Twelve strictly correlated electrons in a Gaussian dot with a Gaussian core

In the continuous plane, twelve electrons have a density ρ that is the sum of a part ∝ exp(−r²), holding 1.5, and a part ∝ exp(−r²/9), holding 10.5. Pairs at distance d repel with w = 1/d − 1/√(d² + 16). V is the least mean repulsion of any plan, a joint distribution of the 12 positions with density ρ.

Bounds on V are rounded outwards (lower ones down, upper ones up), and percentages come from the printed numbers unless stated otherwise.

A first bound uses only ∫r²ρ = 1.5·1 + 10.5·9 = 96. As Σ_{i<j} d² = 12Σ|r_i|² − |Σr_i|², the mean d² of the 66 pairs is at most (2/11)·96 ≈ 17.45, and since w is falling and convex in d², V is at least 66 times w at that d²: V ≥ 4.38.

Upper bounds. The mean number N(r) within r is 1, 2, … at r = 0.651, 0.984, 1.29, 1.61, 1.92, 2.25, 2.58, 2.95, 3.36, 3.86, 4.60. Cut ρ into 2400 thin annuli of equal weight, deal them into 200 equally likely configurations, optimize each one's angles and rotate it at random. Placing electrons at N(r) = t, 1 + t, 2 + t, … for 0 < t < 1 gives V ≤ 9.9865, the zigzag t, 2 − t, 2 + t, 4 − t, 4 + t, … gives 9.9191, and annealing the deal gives 9.8927 (14 s).

Lower bounds. Suppose w ≥ g = u(r) + u(r′) + Σ_{l≤L} K_l(r, r′) cos lθ at all radii and mutual angles θ, where each kernel K_l is positive semidefinite. Summed over all pairs and self-pairs, its term is a sum of squared multipole moments, which average at least those of ρ (zero for l > 0). So V ≥ 11∫ρu + ½∬ρρK₀ − ½Σ∫ρK_l(r, r). A semidefinite program finds g in 20 radial splines, and interval arithmetic checks it everywhere, lowering it slightly where needed. Gaps to the best plan are relative to its repulsion:
L | unknowns | V ≥ | gap | time | g at r = r′ = 2.2
0 | 210 | 5.6170 | 43% | 6 s | 0.0591
1 | 420 | 8.3699 | 15% | 10 s | 0.1220 + 0.0946 cos θ
2 | 630 | 9.4061 | 4.9% | 11 s | 0.1684 + 0.1605 cos θ + 0.0512 cos 2θ
3 | 840 | 9.7638 | 1.3% | 13 s | 0.2002 + 0.2094 cos θ + 0.0872 cos 2θ + 0.0261 cos 3θ
4 | 1050 | 9.8606 | 0.32% | 17 s | 0.2179 + 0.2368 cos θ + 0.1083 cos 2θ + 0.0413 cos 3θ + 0.0110 cos 4θ
6 | 1470 | 9.8749 | 0.18% | 17 s | 0.2252 + 0.2483 cos θ + 0.1179 cos 2θ + 0.0487 cos 3θ + 0.0161 cos 4θ + 0.0034 cos 5θ + 0.0002 cos 6θ
8 | 1890 | 9.8757 | 0.17% | 27 s | 0.2251 + 0.2481 cos θ + 0.1179 cos 2θ + 0.0487 cos 3θ + 0.0160 cos 4θ + 0.0034 cos 5θ + 0.0002 cos 6θ + 0.0001 cos 7θ + 0.0001 cos 8θ

So 9.8757 ≤ V ≤ 9.8927. What follows is uncertified. In the best plan, multipole fluctuations account for 14% of the unrounded gap (l = 0), 6% (l = 1), 7% (l = 2), 2% (l = 3), 6% (l = 4) and 6% (l = 5). The rest is any other l, w − g on the plan's pairs, and discretization.

The bound's derivative approximates the Kantorovich potential v = δV/δρ; a trap −v would balance the repulsion. The last three columns are averages over the best plan, for an electron at r and for the count within r:
r | N(r) | ρ | v − v(6) | outward force | distance to nearest neighbour | count's variance
0.28 | 0.20 | 0.81 | 3.36 | 0.46 | 1.3 | 0.16
0.49 | 0.60 | 0.74 | 3.24 | 0.72 | 1.2 | 0.24
0.92 | 1.80 | 0.54 | 2.86 | 0.99 | 1.3 | 0.43
1.3 | 3.02 | 0.40 | 2.47 | 1.0 | 1.3 | 0.10
1.7 | 4.30 | 0.30 | 2.07 | 0.97 | 1.5 | 0.43
2.1 | 5.55 | 0.23 | 1.69 | 0.88 | 1.7 | 0.32
2.4 | 6.46 | 0.20 | 1.44 | 0.80 | 1.8 | 0.43
2.9 | 7.88 | 0.15 | 1.07 | 0.68 | 2.0 | 0.74
3.4 | 9.09 | 0.10 | 0.770 | 0.53 | 2.2 | 0.25
4 | 10.23 | 0.063 | 0.494 | 0.40 | 2.6 | 0.74
5.1 | 11.42 | 0.021 | 0.162 | 0.23 | 3.2 | 0.24
6 | 11.81 | 0.0068 | 0 | 0.14 | 4.0 | 0.15

How closely the rounded series for g follow w at r = r′ = 2.2:
θ | w | L = 1 | L = 2 | L = 4 | L = 8
15° | 1.4937 | 0.2134 | 0.3678 | 0.5751 | 0.6101
30° | 0.6377 | 0.2039 | 0.3330 | 0.4716 | 0.4876
45° | 0.3635 | 0.1889 | 0.2819 | 0.3451 | 0.3479
60° | 0.2355 | 0.1693 | 0.2231 | 0.2354 | 0.2354
75° | 0.1656 | 0.1465 | 0.1656 | 0.1617 | 0.1639
90° | 0.1241 | 0.1220 | 0.1172 | 0.1206 | 0.1231
105° | 0.0981 | 0.0975 | 0.0825 | 0.0975 | 0.0980
120° | 0.0814 | 0.0747 | 0.0626 | 0.0812 | 0.0812
150° | 0.0640 | 0.0401 | 0.0550 | 0.0615 | 0.0640
180° | 0.0591 | 0.0274 | 0.0591 | 0.0591 | 0.0590

Each program's dual is a relaxed pair distribution. In any plan 12 + 2⟨Σ_{i<j} cos lθ⟩ is a mean square, but these distributions need to keep it nonnegative only for l ≤ L:
l | L = 1 | L = 2 | L = 4 | L = 8 | plan
1 | 0.1 | 0.2 | 0.7 | 0.5 | 0.2
2 | −110 | 1.1 | 0.9 | 1.3 | 1.7
3 | 41 | −96 | 0.7 | 0.6 | 0.3
4 | 121 | 55 | 9 | 11 | 12
5 | −33 | 17 | −28 | 1.3 | 1.6
6 | −73 | 87 | 56 | 18 | 33

Some of the plan's configurations, as radii and angles from the outermost, with their repulsion before rounding:
4.0 at 0°, 3.6 at 71°, 3.5 at 291°, 3.2 at 182°, 3.0 at 130°, 2.9 at 234°, 1.7 at 33°, 1.7 at 330°, 1.3 at 100°, 1.2 at 261°, 1.1 at 179°, 0.20 at 10°: repulsion 10.2
6.7 at 0°, 4.0 at 173°, 3.6 at 258°, 3.3 at 93°, 2.7 at 324°, 2.6 at 29°, 1.9 at 210°, 1.8 at 143°, 1.4 at 274°, 1.2 at 77°, 0.91 at 353°, 0.34 at 185°: repulsion 9.73
6.1 at 0°, 4.3 at 164°, 3.8 at 256°, 3.1 at 86°, 2.6 at 320°, 2.4 at 25°, 2.1 at 204°, 1.8 at 139°, 1.5 at 267°, 1.1 at 75°, 0.83 at 344°, 0.45 at 187°: repulsion 9.74
5.4 at 0°, 4.7 at 164°, 3.8 at 259°, 3.1 at 84°, 2.5 at 320°, 2.3 at 25°, 2.2 at 204°, 2.0 at 140°, 1.4 at 264°, 1.1 at 79°, 0.72 at 343°, 0.54 at 185°: repulsion 9.76
5.0 at 0°, 5.0 at 172°, 3.6 at 266°, 3.3 at 86°, 2.3 at 208°, 2.3 at 324°, 2.2 at 144°, 2.2 at 28°, 1.3 at 266°, 1.2 at 86°, 0.61 at 181°, 0.61 at 351°: repulsion 9.75